Proving the ground-state spin of a ligand-bridged pair of ions of spin 1 and 3/2, with a hole as the crystal field varies

The cluster has six orbitals and six electrons, with model parameters in eV:
- ion A: orbitals d₁ and d₂ at ε = −1; U = 3, J = 0.5
- ligand L: orbital p at ε = −3; U = 3
- ion B: orbitals d₁, d₂ and d₃ at ε = −3; U = 3, J = 0.5
Each atom has Σ εᵢnᵢ + U Σ nᵢ↑nᵢ↓, plus Kanamori's (U − 5J/2)nᵢnⱼ − 2J Sᵢ·Sⱼ + J(c†ᵢ↑c†ᵢ↓cⱼ↓cⱼ↑ + h.c.) for each pair of its orbitals. The hopping −t Σσ (c†ᵢσ cⱼσ + h.c.) has t = 1.2 for A(d₁)–L(p) and B(d₁)–L(p).

Let H(λ) be this Hamiltonian with λ eV added to the levels of A(d₁) and B(d₁). E(S) is the finite model's lowest energy with six electrons and total spin S. Which spin is lowest at each point of 1 ≤ λ ≤ 3?

Lower bounds are rounded down, intervals where the spin is proved are rounded inwards, and those that contain a crossing outwards. Percentages come from the printed intervals.

Values on a grid prove nothing in between, but each E is a minimum of functions linear in λ, and so is concave. It therefore lies above the chord through any two lower bounds, between their points, and below the straight line ⟨H(λ)⟩ of any one trial state, whose slope is that state's occupation of the raised orbitals. The lower bounds below come from verified Cholesky factorizations (the numbers of multiplets are 189 for S = 1 and 35 for S = 2; 0.2 s in all), and the lines from the lowest state at each point, rounded upwards.

λ | E(1) ≥ | line above E(1) | E(2) ≥ | line above E(2) | other spins ≥
1 | −8.9822 | −10.3512 + 1.3692λ | −9.0900 | −10.4808 + 1.3909λ | −8.5110
1.5 | −8.3126 | −10.2787 + 1.3109λ | −8.4096 | −10.4078 + 1.3323λ | −8.0704
1.7 | −8.0525 | −10.2453 + 1.2899λ | −8.1453 | −10.3738 + 1.311λ | −8.0033
1.8 | −8.0134 | −8.6125 + 0.3329λ | −8.0147 | −10.356 + 1.3008λ | −7.9717
2 | −7.9494 | −8.565 + 0.3079λ | −7.7565 | −10.3192 + 1.2814λ | −7.9119
3 | −7.6908 | −8.3411 + 0.2169λ | −6.5170 | −10.1235 + 1.2022λ | −7.6682

The lines above E(1) from λ = 2 and 3 meet at λ ≈ 2.4604, at a height of −7.8074. The nearest rival chord, under the other spins, is at −7.7997 there and clears both ends too, so S = 1 on that whole interval. Between λ = 2 and 1.8, the chord under E(2) minus the line −8.565 + 0.3079λ above E(1) goes from 0.1927 to −0.00392, which gives S = 1 from 2 down to 1.804. The points were chosen one at a time, each near the middle of a long stretch that was still open. Using every interval's chords and the lines from its two ends, they decide this much:

point added | proved | share of the range left open
1 and 3 | S = 2 on (1, 1.14); S = 1 on (2.9, 3) | 88%
2 | S = 2 on (1, 1.3); S = 1 on (1.88, 3) | 29%
1.5 | S = 2 on (1, 1.65); S = 1 on (1.81, 3) | 8.0%
1.7 | S = 2 on (1, 1.795); S = 1 on (1.805, 3) | 0.50%
1.8 | S = 2 on (1, 1.80118); S = 1 on (1.80149, 3) | 0.016%

The quintet and the triplet cross somewhere in 1.80118 ≤ λ ≤ 1.80149. At λ = 1.8 their lines' slopes are 1.3008 and 0.3329, so raising λ favours the triplet.